A triangle in the magnetic field B = 1.5

The vertices are (0, 0), (7, 0) and (2, 4). Bound the lowest eigenvalue λ₁ of the continuum (−i∇ − A)², with curl A = B and hard walls.

Bounds, including that on |A|, are rounded outwards (lower ones down, upper ones up). Percentages come from the printed bounds.

The flux is 1.5×14/2π = 3.34 quanta. Take A = B(−0.1x − 0.7y + 1.4, 0.3x + 0.1y − 0.8).

corner | A/B | squared
(0, 0) | (1.4, −0.8) | 2.6
(7, 0) | (0.7, 1.3) | 2.18
(2, 4) | (−1.6, 0.2) | 2.6

So |A| ≤ 1.62B, and by the triangle inequality no √λₙ moves faster than 1.62 per unit of B. If the bound so carried for level n exceeds Ritz value n − 1, Lehmann–Goerisch restores tight lower bounds below n. Each step thus spends at least one level. At B = 0, where Lehmann–Goerisch starts the chain from Liu's bound on a higher level, 1.7379 ≤ λ₁ ≤ 1.7380. Each row carries one bound to the next field, checks it against the Ritz value below it, and encloses λ₁ there.

at the old B | new B | carried bound | Ritz | λ₁
λ₂₉ ≥ 32.81 | 0.06 | (√32.81 − 0.0972)² ≥ 31.70 | λ₂₈ ≤ 30.85 | 1.738 to 1.739
λ₂₇ ≥ 30.04 | 0.07 | (√30.04 − 0.0162)² ≥ 29.86 | λ₂₆ ≤ 29.23 | 1.738 to 1.739
λ₂₅ ≥ 28.49 | 0.11 | (√28.49 − 0.0648)² ≥ 27.80 | λ₂₄ ≤ 27.45 | 1.740 to 1.741
λ₂₃ ≥ 26.89 | 0.2 | (√26.89 − 0.1458)² ≥ 25.39 | λ₂₂ ≤ 25.09 | 1.745 to 1.746
λ₂₁ ≥ 24.55 | 0.23 | (√24.55 − 0.0486)² ≥ 24.07 | λ₂₀ ≤ 23.65 | 1.747 to 1.748
λ₂₀ ≥ 23.41 | 0.31 | (√23.41 − 0.1296)² ≥ 22.17 | λ₁₉ ≤ 22.03 | 1.755 to 1.756
λ₁₉ ≥ 21.81 | 0.36 | (√21.81 − 0.081)² ≥ 21.06 | λ₁₈ ≤ 20.90 | 1.761 to 1.762
λ₁₈ ≥ 20.79 | 0.39 | (√20.79 − 0.0486)² ≥ 20.34 | λ₁₇ ≤ 20.19 | 1.765 to 1.766
λ₁₇ ≥ 20.06 | 0.44 | (√20.06 − 0.081)² ≥ 19.34 | λ₁₆ ≤ 19.25 | 1.772 to 1.773
λ₁₆ ≥ 19.10 | 0.47 | (√19.10 − 0.0486)² ≥ 18.67 | λ₁₅ ≤ 18.52 | 1.777 to 1.778
λ₁₅ ≥ 18.36 | 0.55 | (√18.36 − 0.1296)² ≥ 17.26 | λ₁₄ ≤ 17.10 | 1.792 to 1.793
λ₁₄ ≥ 17.05 | 0.63 | (√17.05 − 0.1296)² ≥ 15.99 | λ₁₃ ≤ 15.92 | 1.809 to 1.810
λ₁₃ ≥ 15.85 | 0.71 | (√15.85 − 0.1296)² ≥ 14.83 | λ₁₂ ≤ 14.72 | 1.828 to 1.829
λ₁₂ ≥ 14.68 | 0.76 | (√14.68 − 0.081)² ≥ 14.06 | λ₁₁ ≤ 13.96 | 1.841 to 1.842
λ₁₁ ≥ 13.91 | 0.85 | (√13.91 − 0.1458)² ≥ 12.84 | λ₁₀ ≤ 12.74 | 1.867 to 1.868
λ₁₀ ≥ 12.71 | 0.92 | (√12.71 − 0.1134)² ≥ 11.91 | λ₉ ≤ 11.82 | 1.889 to 1.890
λ₉ ≥ 11.80 | 1.06 | (√11.80 − 0.2268)² ≥ 10.29 | λ₈ ≤ 10.21 | 1.937 to 1.938
λ₈ ≥ 10.19 | 1.09 | (√10.19 − 0.0486)² ≥ 9.882 | λ₇ ≤ 9.789 | 1.949 to 1.950
λ₇ ≥ 9.785 | 1.25 | (√9.785 − 0.2592)² ≥ 8.230 | λ₆ ≤ 8.147 | 2.014 to 2.015
λ₆ ≥ 8.142 | 1.36 | (√8.142 − 0.1782)² ≥ 7.156 | λ₅ ≤ 7.060 | 2.063 to 2.064
λ₅ ≥ 7.058 | 1.47 | (√7.058 − 0.1782)² ≥ 6.142 | λ₄ ≤ 6.096 | 2.116 to 2.117
λ₄ ≥ 6.092 | 1.5 | (√6.092 − 0.0486)² ≥ 5.854 | λ₃ ≤ 4.617 | 2.13161 to 2.13162

After 22 steps with 676 quintic functions (8.4 s), 2.13161 ≤ λ₁ ≤ 2.13162, a width of 0.0025% of the magnetic shift, which is about 2.13162 − 1.7379 = 0.39372. Also 3.286 ≤ λ₂ ≤ 3.287 and 4.616 ≤ λ₃ ≤ 4.617. The Landau bound λ₁ ≥ B reaches 70% of λ₁, and the diamagnetic bound, which is the field-free 1.7379, reaches 82%. Uncertified, the field-free state has the position covariance C ≈ [0.517, −0.048; −0.048, 0.329], so its shift B² det C/tr C ≈ 0.446 in the best linear gauge is 1.13 times the true one.